A few dressed operators in place of all of T1 and T2: 6 electrons in 8 orbitals of the molecule CC1=CO1

The molecule C₃H₄O (SMILES CC1=CO1, with its heavy atoms numbered from the left). Bond lengths in Å: C2–C3 1.28; C3–H8 1.05. We keep 6 electrons in 8 localized RHF/6-31G* orbitals, and freeze the other 24. Filled in the mean field: 1 = σ(C3–H8), 2 = p(O), 3 = π(C2–C3). Empty: 4 = π*(C2–C3), 5 = σ*(C3–H8), 6 = outer p(O), 7 = outer p(C3), 8 = outer σ(C3–H8). Outer orbitals lie beyond the valence shells.

H = Σ h_pq E_pq + ½ Σ (pq|rs)(E_pq E_rs − δ_qr E_ps), where E_pq = a_p†a_q + b_p†b_q, and a and b annihilate up and down electrons. Our bounds are for this finite model, defined by these rounded integrals, with h_pq = h_qp, (pq|rs) = (qp|rs) = (rs|pq) and all others zero. Repulsion integrals under 12 were replaced by their mean field. All energies are in millihartree.
h11 = −2744, h22 = −2406, h33 = −2283, h44 = −1939, h55 = −1735, h66 = −993, h77 = −1353, h88 = −1312, h15 = −248, h18 = 207, h23 = −124, h24 = 27, h26 = 236, h27 = −12, h34 = 227, h36 = −66, h37 = 271, h46 = −21, h47 = −104, h58 = 17, h67 = −28
(11|11) = 713, (11|22) = 256, (11|33) = 387, (11|44) = 389, (11|55) = 665, (11|66) = 248, (11|77) = 416, (11|88) = 510, (22|22) = 784, (22|33) = 319, (22|44) = 320, (22|55) = 252, (22|66) = 646, (22|77) = 278, (22|88) = 270, (33|33) = 482, (33|44) = 480, (33|55) = 374, (33|66) = 303, (33|77) = 403, (33|88) = 369, (44|44) = 510, (44|55) = 375, (44|66) = 303, (44|77) = 391, (44|88) = 360, (55|55) = 680, (55|66) = 243, (55|77) = 405, (55|88) = 482, (66|66) = 574, (66|77) = 269, (66|88) = 260, (77|77) = 416, (77|88) = 376, (88|88) = 424
(13|13) = 23, (14|14) = 31, (15|15) = 157, (17|17) = 13, (18|18) = 83, (26|26) = 154, (34|34) = 139, (35|35) = 14, (37|37) = 60, (38|38) = 29, (45|45) = 19, (47|47) = 54, (48|48) = 13, (57|57) = 13, (58|58) = 35, (78|78) = 39
(11|15) = 22, (11|18) = −151, (11|34) = −126, (11|37) = −64, (11|47) = 69, (11|58) = 14, (22|15) = 38, (22|24) = −27, (22|26) = −211, (22|27) = 12, (22|36) = 33, (22|37) = −31, (22|46) = 16, (22|58) = 13, (33|15) = 83, (33|18) = −21, (33|26) = −12, (33|37) = −81, (33|47) = 46, (33|58) = 14, (44|15) = 85, (44|18) = −28, (44|26) = −14, (44|34) = 22, (44|37) = −90, (44|47) = 39, (55|15) = −16, (55|18) = −132, (55|34) = −118, (55|37) = −69, (55|47) = 72, (55|58) = 23, (66|15) = 34, (66|24) = −20, (66|26) = −154, (66|36) = 27, (66|37) = −25, (66|46) = 12, (77|15) = 75, (77|18) = −27, (77|34) = −82, (77|37) = −61, (77|47) = 60, (88|15) = 22, (88|18) = −74, (88|34) = −75, (88|37) = −40, (88|47) = 38, (88|58) = 17
(13|14) = −25, (13|35) = 15, (13|38) = 14, (13|45) = −18, (13|57) = −13, (13|78) = 18, (14|35) = −17, (14|38) = −17, (14|45) = 22, (14|57) = 16, (14|78) = −21, (15|34) = −36, (15|37) = −45, (15|47) = 45, (15|58) = −42, (18|34) = 22, (18|37) = 19, (18|47) = −22, (24|26) = 13, (34|37) = 20, (34|46) = −12, (34|47) = −58, (35|45) = −16, (37|47) = −43, (38|48) = −13, (38|78) = 26, (45|57) = 13, (48|78) = −15

Can we bound the energy E of the lowest singlet to within 0.2 with a few well-chosen sums of cubic operators? The variational 2-RDM (two-electron reduced density matrix) lower bound, or bootstrap, is a semidefinite program. Its unknowns are the one- and two-body moments (expectation values), and it minimizes ⟨H⟩ under conditions that the true state meets. The moments that it finds, the minimizer, need not be those of any state. They can be taken real, and averaged over spin rotations and the changes of orbitals' signs that leave H unchanged. We start with the sum rules ⟨N⟩ = 6, ⟨E_pq N⟩ = 6⟨E_pq⟩ and ⟨S²⟩ = 0, and with ⟨O†O⟩ ≥ 0 for every O that removes two electrons (the P condition), adds two (Q) or moves one (G). The three-index conditions T1 and T2 are large, so we impose them only on a few chosen operators, such as eigenvectors of their matrices at the current minimizer. Each can give a separate inequality, or a row of a small matrix, which covers their combinations too. At each step we try further conditions, shortlist them by their results, and from that list keep the cheapest that meets the target, or else the cheapest that gains at least two thirds as much as the best.

For orbital 1, say, α1 = a1†a1, β1 = b1†b1, α1′ = 1 − α1, n1 = E11, m1 = 2 − n1, S1 is its spin, and z1 and d1 project on zero and double occupation. A configuration lists the number of electrons in each orbital. The upper bound comes from a trial state, here the lowest singlet eigenvector, at −9147.962. Its main configurations, with their weights rounded down, are 22200000 94.4%, 22020000 3.5%, 02202000 0.57%, 20200200 0.35%, 21120000 0.19%, 12111000 0.17%. Numbers are computed in floating point unless they are called proved. Proved bounds are rounded outwards. Unproved energies and gains can be off by 1 in their last digit, as we round them so that they add up. Working uses the printed numbers, an expectation value given without working uses the unrounded moments, and a 0 may be a small number rounded.

Step 1. P, Q and G give −9151.706, which leaves a gap of 3.744. We show a few of the moments, rounded, in units of 10⁻⁴. We mostly pick ones that differ a lot from the trial state's, or that a test below depends on.
moment | meaning | trial state | minimizer
z1 | σ(C3–H8) empty | 72 | 91
m1m2 | holes in σ(C3–H8) times holes in p(O) | 2 | 115
m1n6 | holes in σ(C3–H8) times electrons in outer p(O) | 1 | 70
m2n5 | holes in p(O) times electrons in σ*(C3–H8) | 2 | 79
E51² | a pair from σ(C3–H8) to σ*(C3–H8) | −1549 | −1674
E81² | a pair from σ(C3–H8) to outer σ(C3–H8) | −612 | −751
E31E54 | electrons from σ(C3–H8) to π(C2–C3) and from π*(C2–C3) to σ*(C3–H8) | 222 | 279
Against the trial state, the minimizer changes the terms of H that move no electrons by +5.70. Among the others, it saves most on moving a pair from σ(C3–H8) to σ*(C3–H8) (−1.97), then a pair from σ(C3–H8) to outer σ(C3–H8) (−1.15), then a pair from π(C2–C3) to π*(C2–C3) (−1.03).
With K = n4 + n5 + n6 + n7 + n8 electrons excited, ⟨K(K − 1)⟩/⟨K⟩ would be 1 for double excitations alone. It is 1.04 in the trial state and 1.42 in the minimizer, whose excitations come in larger bunches.

Erdahl's T1 condition is ⟨O†O + OO†⟩ ≥ 0 for any sum O of products of three annihilators. The three-body terms cancel. T2 is like T1, but for products of a creator followed by two annihilators.
We count one eigenvector for each spin multiplet, and mark the quartets with a star. T1's lowest eigenvalues are −24, −23, −22, −20, −17, −16, −15, −14, −12, −12*, −10, −9.8*. T2's lowest eigenvalues are −45, −42, −42, −40, −39, −34, −34, −33, −32, −30, −28*, −28. The lowest eigenvector of T2 begins 0.34 a4†a5b4 + 0.32 a3†b4a1 − 0.28 b1†b5b1 + 0.28 a5†b5a5 + 0.23 b2†b5b2. These terms carry 43% of its weight, and on their own give ⟨O†O + OO†⟩ = 77, so the small terms are what makes it negative.

To find the numbered tests, we scan thousands of simple three-index inequalities at the minimizer, and pick a few that it breaks, favouring short ones with a large estimated gain.

(1) This tests the amplitude for moving two electrons from σ(C3–H8) and π*(C2–C3) to π(C2–C3) and σ*(C3–H8) with the T2 operators u = b1†a1a5, v = b8†a5a8 and w = b3†a1a4, writing (u,v) for ⟨u†v + vu†⟩.
(u,u) = ⟨α1β1′α5 + α1′β1α5′⟩ = ⟨½ m1 − z1 + ⅔ S1·S5⟩ = ½(209) − 91 + ⅔(−13) ≈ 4.8
(v,v) = ⟨α5α8β8′ + α5′α8′β8⟩ = ⟨½ n8 − d8 + ⅔ S5·S8⟩ = ½(48) − 20 + ⅔(4) ≈ 6.7
(w,w) = ⟨α1β3′α4 + α1′β3α4′⟩ = ⟨½ m1 − ¼ m1m3 − ¼ m1n4 + ¼ m3n4 + ⅓ S1·S3 + ⅓ S1·S4 + ⅓ S3·S4⟩ = ½(209) − ¼(136) − ¼(114) + ¼(1601) + ⅓(−5) + ⅓(0) + ⅓(−8) ≈ 438
(u,v) = ⟨a1†b8†b1a8⟩ = ⟨−⅔ S1·S8⟩ = −⅔(−7) ≈ 4.7
(u,w) = ⟨−a5†b3†b1a4⟩ = ⟨−⅓ E31E54 − ⅙ E51E34⟩ = −⅓(279) − ⅙(−141) = −69.5
(v,w) = 0
For O = 7u − 3v + w, (O,O) = 49(4.8) + 9(6.7) + 438 − 42(4.7) + 14(−69.5) − 6(0) ≈ −437, which is impossible. The trial state gives 276. Mixing in 437/713 ≈ 61% of the trial state would repair it, so alone it can close at most that much of the gap.

T2′ extends T2 by letting each of its two squares add its own single annihilators, on any of the same orbitals, to O. Three sets in braces give the orbitals for each of O's three factors. Eigenvectors halfway to the trial state are taken at the mean of its moments and the minimizer's. Hastings's perturbative operators are [T, a_p] for empty p and [T†, a_p] for filled p, where T = ½ Σ (pi|qj) E_pi E_qj/(ε_i + ε_j − ε_p − ε_q), over filled i, j and empty p, q, has the double excitations of first-order perturbation theory, and ε is the diagonal of the Fock matrix.
A condition's cost is its number of Lagrange multipliers: one for an equation or inequality, and r(r + 1)/2 for each spin block with r rows, which makes 6304 for P, Q and G. Its gain is the rise in the bound when we add it and solve again.
To search for good orbitals for a type of condition, we estimate the gains of many choices, solve with up to three of the most promising, and list the best. Other candidates may just take the orbitals of a numbered test. In all we solve with 13 conditions, and list 12.
condition | cost | gain
lowest T1 eigenvector | 1 | 0.473
lowest T2 eigenvector | 1 | 0.463
(1) alone | 1 | 0.264
10 lowest T1 eigenvectors as separate inequalities | 10 | 0.646
10 lowest T2 eigenvectors as separate inequalities | 10 | 0.876
20 lowest T1 eigenvectors as separate inequalities | 20 | 0.695
10 lowest T1 eigenvectors as one matrix | 46 | 0.884
10 lowest T2 eigenvectors halfway to the trial state as one matrix | 46 | 1.489
10 lowest T2 eigenvectors as one matrix | 55 | 1.056
T1 on {1,3}{4,5,8}{4,5,8} | 192 | 0.237
T2′ on the commutators [H, a_p] | 300 | 0.000
T2′ on the perturbative operators | 300 | 0.659
We keep the 10 lowest T2 eigenvectors halfway to the trial state as one matrix, and the gap falls to 2.255.

Step 2.
moment | meaning | trial state | minimizer
d4 | π*(C2–C3) doubly occupied | 385 | 400
d8 | outer σ(C3–H8) doubly occupied | 11 | 17
m2m3 | holes in p(O) times holes in π(C2–C3) | 26 | 83
m3n6 | holes in π(C2–C3) times electrons in outer p(O) | 7 | 54
E41E83 | electrons from σ(C3–H8) to π*(C2–C3) and from π(C2–C3) to outer σ(C3–H8) | 555 | 674
⟨K(K − 1)⟩/⟨K⟩ is 1.21, against 1.04 in the trial state.

T1's lowest eigenvalues are −9.6, −9.5, −9.1, −7.8, −5.7, −5.6, −4.4, −3.5, −3.2, −3.1, −2.9*, −2.5. T2's lowest eigenvalues are −17, −16, −15, −14, −14, −13, −12, −12, −12, −12*, −12, −11. The lowest eigenvector of T2 begins 0.41 a1†a4b3 + 0.34 a1†b1a1 − 0.33 a1†b4a3 − 0.28 a1†b3a3 + 0.23 b3†b3b1. These terms carry 52% of its weight, and on their own give ⟨O†O + OO†⟩ = 193.

(2) This tests the spins and occupations of σ(C3–H8), π*(C2–C3) and σ*(C3–H8) with the T2 operators u = b8†a1a8, v = b5†a1a5 and w = b4†a1a4.
(u,u) = ⟨α1α8β8′ + α1′α8′β8⟩ = ⟨½ n8 − d8 + ⅔ S1·S8⟩ = ½(43) − 17 + ⅔(−8) ≈ −0.8, which is already impossible
(v,v) = ⟨α1α5β5′ + α1′α5′β5⟩ = ⟨½ n5 − d5 + ⅔ S1·S5⟩ = ½(160) − 62 + ⅔(−15) = 8
(w,w) = ⟨α1α4β4′ + α1′α4′β4⟩ = ⟨½ n4 − d4 + ⅔ S1·S4⟩ = ½(844) − 400 + ⅔(−5) ≈ 18.7
(u,v) = ⟨−a5†b8†b5a8⟩ = ⟨⅔ S5·S8⟩ = ⅔(3) = 2
(u,w) = ⟨−a4†b8†b4a8⟩ = ⟨⅔ S4·S8⟩ = ⅔(6) = 4
(v,w) = ⟨−a4†b5†b4a5⟩ = ⟨⅔ S4·S5⟩ = ⅔(−19) ≈ −12.7
For O = 4u − 3v − 2w, (O,O) = 16(−0.8) + 9(8) + 4(18.7) − 24(2) − 16(4) + 12(−12.7) ≈ −130, which is impossible. The trial state gives 27.1.

We solve with 11 conditions, and list 10.
condition | cost | gain
(2) with any coefficients | 6 | 0.116
10 lowest T1 eigenvectors as separate inequalities | 10 | 0.289
10 lowest T2 eigenvectors as separate inequalities | 10 | 0.458
10 lowest T1 eigenvectors halfway to the trial state as one matrix | 46 | 0.395
10 lowest T2 eigenvectors as one matrix | 46 | 0.506
10 lowest T1 eigenvectors as one matrix | 55 | 0.338
10 lowest T2 eigenvectors halfway to the trial state as one matrix | 55 | 0.745
T1 on {1,8}{5,8}{1,2,5} | 130 | 0.082
20 lowest T1 eigenvectors as one matrix | 146 | 0.400
10 lowest T2 eigenvectors in one matrix with those kept | 174 | 0.582
We keep the 10 lowest T2 eigenvectors as one matrix, and the gap falls to 1.749.

Step 3.
moment | meaning | trial state | minimizer
m3 | holes in π(C2–C3) | 816 | 853
n4 | electrons in π*(C2–C3) | 802 | 843
m2n4 | holes in p(O) times electrons in π*(C2–C3) | 49 | 79
m2n6 | holes in p(O) times electrons in outer p(O) | 153 | 160
E43² | a pair from π(C2–C3) to π*(C2–C3) | −3730 | −3796

T1's lowest eigenvalues are −9.9, −6.7, −6.0, −5.9, −5.3*, −4.6, −4.2, −3.7, −3.2, −3.0*, −2.8, −2.2. T2's lowest eigenvalues are −11, −11, −10, −9.8, −9.7, −9.4, −9.4, −9.2, −8.6, −8.4, −8.2, −8.2*. The lowest eigenvector of T2 begins 0.35 a4†a4b3 + 0.28 b4†b4b3 − 0.26 b2†b3b2 − 0.23 a2†b3a2 − 0.23 a4†a8b1. These terms carry 37% of its weight, and on their own give ⟨O†O + OO†⟩ = 2798.

(3) This tests the spins and occupations of p(O), π*(C2–C3) and outer p(O) with the T1 operators u = a2a4b6, v = a2b4a6 and w = b2a4a6.
(u,u) = ⟨α2α4β6 + α2′α4′β6′⟩ = ⟨½ m2 − ¼ m2n4 − ¼ m2n6 + ¼ n4n6 + ⅓ S2·S4 − ⅓ S2·S6 − ⅓ S4·S6⟩ = ½(110) − ¼(79) − ¼(160) + ¼(9) + ⅓(−4) − ⅓(0) − ⅓(−1) = −3.5, which is already impossible
(v,v) = ⟨α2β4α6 + α2′β4′α6′⟩ = ⟨½ m2 − ¼ m2n4 − ¼ m2n6 + ¼ n4n6 − ⅓ S2·S4 + ⅓ S2·S6 − ⅓ S4·S6⟩ = ½(110) − ¼(79) − ¼(160) + ¼(9) − ⅓(−4) + ⅓(0) − ⅓(−1) ≈ −0.8, which is already impossible
(w,w) = ⟨β2α4α6 + β2′α4′α6′⟩ = ⟨½ m2 − ¼ m2n4 − ¼ m2n6 + ¼ n4n6 − ⅓ S2·S4 − ⅓ S2·S6 + ⅓ S4·S6⟩ = ½(110) − ¼(79) − ¼(160) + ¼(9) − ⅓(−4) − ⅓(0) + ⅓(−1) = −1.5, which is already impossible
(u,v) = ⟨−a4†b6†b4a6⟩ = ⟨⅔ S4·S6⟩ = ⅔(−1) ≈ −0.7
(u,w) = ⟨−a2†b6†b2a6⟩ = ⟨⅔ S2·S6⟩ = ⅔(0) = 0
(v,w) = ⟨−a2†b4†b2a4⟩ = ⟨⅔ S2·S4⟩ = ⅔(−4) ≈ −2.7
For O = u + v + w, (O,O) = −3.5 + (−0.8) + (−1.5) + 2(−0.7) + 2(0) + 2(−2.7) = −12.6, which is impossible. The trial state gives 1.

condition | cost | gain
T1 on {2}{4}{6} | 4 | 0.027
10 lowest T1 eigenvectors as separate inequalities | 10 | 0.202
10 lowest T2 eigenvectors as separate inequalities | 10 | 0.206
20 lowest T1 eigenvectors as separate inequalities | 20 | 0.214
10 lowest T1 eigenvectors as one matrix | 39 | 0.227
10 lowest T1 eigenvectors halfway to the trial state as one matrix | 39 | 0.245
T1 on {6}{2,3}{4,7} | 46 | 0.049
10 lowest T2 eigenvectors as one matrix | 55 | 0.227
20 lowest T2 eigenvectors as one matrix | 159 | 0.292
10 lowest T2 eigenvectors in one matrix with those kept | 409 | 0.409
We keep the 20 lowest T2 eigenvectors as one matrix, and the gap falls to 1.457.

Step 4.
moment | meaning | trial state | minimizer
d8 | outer σ(C3–H8) doubly occupied | 11 | 13
n4 | electrons in π*(C2–C3) | 802 | 837
m1m2 | holes in σ(C3–H8) times holes in p(O) | 2 | 24
S1·S8 | spin correlation of σ(C3–H8) and outer σ(C3–H8) | −7 | −8
E43² | a pair from π(C2–C3) to π*(C2–C3) | −3730 | −3787
Against the trial state, the minimizer changes the terms of H that move no electrons by +2.39. Among the others, it saves most on moving a pair from π(C2–C3) to π*(C2–C3) (−0.79), then a pair from σ(C3–H8) to σ*(C3–H8) (−0.54), then an electron from p(O) to π(C2–C3) (−0.48).

T1's lowest eigenvalues are −4.3, −4.1, −3.3, −3.2, −2.4, −2.4, −1.9, −1.6*, −1.6, −1.5, −1.4, −1.2. T2's lowest eigenvalues are −7.7, −7.2, −6.8, −6.6, −6.5, −6.3, −6.0, −5.7, −5.5, −5.5, −5.3, −5.2*. The lowest eigenvector of T2 begins 0.28 a1†a4b1 − 0.28 b6†b5b1 − 0.24 a1†a3b1 + 0.17 a5†b5a3 + 0.17 b8†b7b5. These terms carry 27% of its weight, and on their own give ⟨O†O + OO†⟩ = 3.

(4) This tests the amplitude for moving two electrons from σ(C3–H8) and π*(C2–C3) to π(C2–C3) and outer σ(C3–H8) with the T2 operators u = b8†a1a8, v = b8†a1a5 and w = b4†a3a8.
(u,u) = ⟨α1α8β8′ + α1′α8′β8⟩ = ⟨½ n8 − d8 + ⅔ S1·S8⟩ = ½(37) − 13 + ⅔(−8) ≈ 0.2
(v,v) = ⟨α1α5β8′ + α1′α5′β8⟩ = ⟨½ n5 − ¼ m1n5 + ¼ m1n8 − ¼ n5n8 + ⅓ S1·S5 + ⅓ S1·S8 + ⅓ S5·S8⟩ = ½(159) − ¼(291) + ¼(58) − ¼(5) + ⅓(−16) + ⅓(−8) + ⅓(1) ≈ 12.3
(w,w) = ⟨α3β4′α8 + α3′β4α8′⟩ = ⟨½ n8 + ¼ m3n4 − ¼ m3n8 − ¼ n4n8 + ⅓ S3·S4 + ⅓ S3·S8 + ⅓ S4·S8⟩ = ½(37) + ¼(1582) − ¼(26) − ¼(14) + ⅓(−9) + ⅓(−5) + ⅓(3) ≈ 400
(u,v) = ⟨a8†a5 − a8†a5α1′ − a8†a5β8⟩ = ⟨½ E85 − ½ E85n8 − ⅙ E85m1 − ⅙ E81E15⟩ = ½(−18) − ½(−3) − ⅙(−23) − ⅙(−37) = 2.5
(u,w) = ⟨−a3†b8†b4a1⟩ = ⟨−⅓ E31E84 − ⅙ E81E34⟩ = −⅓(2) − ⅙(131) = −22.5
(v,w) = 0
For O = 15u − 3v + w, (O,O) = 225(0.2) + 9(12.3) + 400 − 90(2.5) + 30(−22.5) − 6(0) ≈ −344, which is impossible. The trial state gives 99.

We solve with 11 conditions, and list 10.
condition | cost | gain
lowest T1 eigenvector | 1 | 0.064
lowest T2 eigenvector | 1 | 0.043
(4) with any coefficients | 6 | 0.036
10 lowest T1 eigenvectors as separate inequalities | 10 | 0.121
10 lowest T2 eigenvectors as separate inequalities | 10 | 0.167
10 lowest T1 eigenvectors as one matrix | 46 | 0.142
10 lowest T2 eigenvectors as one matrix | 55 | 0.189
19 lowest T1 eigenvectors as one matrix | 142 | 0.173
T1 on {6}{2,3,4}{2,4,6,7} | 174 | 0.021
10 lowest T2 eigenvectors in one matrix with those kept | 1050 | 0.443
We keep the 10 lowest T2 eigenvectors in one matrix with those kept, and the gap falls to 1.014.

Step 5.
moment | meaning | trial state | minimizer
d8 | outer σ(C3–H8) doubly occupied | 11 | 12
m1m2 | holes in σ(C3–H8) times holes in p(O) | 2 | 23
m1n6 | holes in σ(C3–H8) times electrons in outer p(O) | 1 | 17
S1·S8 | spin correlation of σ(C3–H8) and outer σ(C3–H8) | −7 | −8
E32 | an electron from p(O) to π(C2–C3) | 130 | 145

T1's lowest eigenvalues are −2.7, −2.6, −2.2, −2.2, −1.8, −1.5, −1.4, −1.2, −1.0*, −1.0, −1.0, −0.5*. T2's lowest eigenvalues are −5.5, −5.1, −4.7, −4.4, −4.3, −4.2, −4.0, −4.0, −3.8, −3.5, −3.5, −3.4. The lowest eigenvector of T2 begins 0.37 a4†b4a3 − 0.23 a3†b4a3 − 0.20 a4†a6b4 − 0.19 a4†a4b3 + 0.19 b4†b4b3. These terms carry 30% of its weight, and on their own give ⟨O†O + OO†⟩ = 500.

(5) This tests the amplitude for moving two electrons from σ(C3–H8) and π*(C2–C3) to π(C2–C3) and outer σ(C3–H8) with the T2 operators u = b8†a1a8, v = b4†a3a8 and w = b5†a1a8.
(u,u) = ⟨α1α8β8′ + α1′α8′β8⟩ = ⟨½ n8 − d8 + ⅔ S1·S8⟩ = 0
(v,v) = ⟨α3β4′α8 + α3′β4α8′⟩ = ⟨½ n8 + ¼ m3n4 − ¼ m3n8 − ¼ n4n8 + ⅓ S3·S4 + ⅓ S3·S8 + ⅓ S4·S8⟩ = 391
(w,w) = ⟨α1β5′α8 + α1′β5α8′⟩ = ⟨½ n8 + ¼ m1n5 − ¼ m1n8 − ¼ n5n8 + ⅓ S1·S5 + ⅓ S1·S8 + ⅓ S5·S8⟩ = 66
(u,v) = ⟨−a3†b8†b4a1⟩ = ⟨−⅓ E31E84 − ⅙ E81E34⟩ = −18
(u,w) = ⟨b8†b5α1′ − b8†b5α8⟩ = ⟨−½ E85n8 + ⅓ E85m1 − ⅙ E81E15⟩ = −1
(v,w) = ⟨−a3†b5†b4a1⟩ = ⟨−⅓ E31E54 − ⅙ E51E34⟩ = −48
For O = 16u + v + w, (O,O) = 256(0) + 391 + 66 + 32(−18) + 32(−1) + 2(−48) = −247, which is impossible. The trial state gives 188. So alone it can close at most 247/435 ≈ 57% of the gap.

condition | cost | gain
lowest T1 eigenvector | 1 | 0.027
(5) alone | 1 | 0.026
10 lowest T1 eigenvectors as separate inequalities | 10 | 0.072
10 lowest T2 eigenvectors as separate inequalities | 10 | 0.098
10 lowest T2 eigenvectors halfway to the trial state as one matrix | 39 | 0.207
10 lowest T1 eigenvectors as one matrix | 46 | 0.080
10 lowest T1 eigenvectors halfway to the trial state as one matrix | 46 | 0.101
10 lowest T2 eigenvectors as one matrix | 55 | 0.118
T1 on {2,7}{4,6}{2,3,6} | 246 | 0.024
10 lowest T2 eigenvectors in one matrix with those kept | 1555 | 0.207
We keep the 10 lowest T2 eigenvectors halfway to the trial state as one matrix, and the gap falls to 0.807.

Step 6.
moment | meaning | trial state | minimizer
m1m2 | holes in σ(C3–H8) times holes in p(O) | 2 | 22
m1n6 | holes in σ(C3–H8) times electrons in outer p(O) | 1 | 21
m3n6 | holes in π(C2–C3) times electrons in outer p(O) | 7 | 18
S2·S3 | spin correlation of p(O) and π(C2–C3) | −15 | −18
E32 | an electron from p(O) to π(C2–C3) | 130 | 141

T1's lowest eigenvalues are −2.1, −1.7, −1.7, −1.4, −1.3*, −1.2, −1.1, −1.1*, −1.0, −0.9, −0.7, −0.5. T2's lowest eigenvalues are −3.9, −3.7, −3.7, −3.3, −3.2, −3.1, −2.9, −2.9*, −2.9, −2.8, −2.7, −2.6. The lowest eigenvector of T2 begins 0.43 b5†b5b1 + 0.27 a5†a8b1 + 0.26 a4†b8a3 + 0.26 a5†a5b1 + 0.23 a1†b1a1. These terms carry 45% of its weight, and on their own give ⟨O†O + OO†⟩ = 585.

(6) This tests the amplitude for moving an electron from π*(C2–C3) to outer p(O) with the T1 operators u = a2a3a6 and v = a2a3a4.
(u,u) = ⟨α2α3α6 + α2′α3′α6′⟩ = ⟨½ n6 + ¼ m2m3 − ¼ m2n6 − ¼ m3n6 + ⅓ S2·S3 + ⅓ S2·S6 + ⅓ S3·S6⟩ = ½(78) + ¼(41) − ¼(156) − ¼(18) + ⅓(−18) + ⅓(0) + ⅓(−2) ≈ −0.9, which is already impossible
(v,v) = ⟨α2α3α4 + α2′α3′α4′⟩ = ⟨½ n4 + ¼ m2m3 − ¼ m2n4 − ¼ m3n4 + ⅓ S2·S3 + ⅓ S2·S4 + ⅓ S3·S4⟩ = ½(813) + ¼(41) − ¼(62) − ¼(1538) + ⅓(−18) + ⅓(−1) + ⅓(−7) ≈ 8.1
(u,v) = ⟨a6†a4 − a6†a4α2′ − a6†a4α3′⟩ = ⟨½ E64 − ⅙ E64m2 − ⅙ E64m3 − ⅙ E62E24 − ⅙ E63E34⟩ = ½(13) − ⅙(22) − ⅙(11) − ⅙(10) − ⅙(5) = −1.5
For O = 6u + v, (O,O) = 36(−0.9) + 8.1 + 12(−1.5) ≈ −42, which is impossible. The trial state gives 6.8.

We solve with 11 conditions, and list 10.
condition | cost | gain
(6) with any coefficients | 3 | 0.006
10 lowest T1 eigenvectors as separate inequalities | 10 | 0.044
10 lowest T2 eigenvectors as separate inequalities | 10 | 0.058
10 lowest T2 eigenvectors halfway to the trial state as one matrix | 34 | 0.132
10 lowest T1 eigenvectors as one matrix | 39 | 0.052
10 lowest T1 eigenvectors halfway to the trial state as one matrix | 39 | 0.057
10 lowest T2 eigenvectors as one matrix | 46 | 0.071
T2 on {2,3,8}†{2}{3,6} | 99 | 0.006
17 lowest T1 eigenvectors as one matrix | 111 | 0.065
10 lowest T2 eigenvectors in one matrix with those kept | 1989 | 0.219
We keep the 10 lowest T2 eigenvectors in one matrix with those kept, and the gap falls to 0.588.

We stop here, at our limit of six steps.

These six additions cost 3329, and fall short of the target. Leaving out each addition in turn would lose 0.000, 0.000, 0.000, 0.000, 0.000 and 0.219. For comparison, P, Q and G would leave 1.715 with all of T1 at a cost of 15792, or 0.041 with all of T2′ at a cost of 164856.

For the conditions that we kept, the Lagrange multipliers write H as a constant plus terms with nonnegative expectation values (a sum-of-squares certificate, too long to print). Rounding them and the trial state, checking in exact arithmetic and rounding the result outwards proves −9148.551 ≤ E ≤ −9147.961.
Evaluating the certificate in the trial state shows where the remaining gap is, rounded so as to add up: 0.052 in P, 0.025 in Q, 0.181 in G, 0.002 in step 5's addition and 0.328 in step 6's addition. The other conditions have under 0.001 each.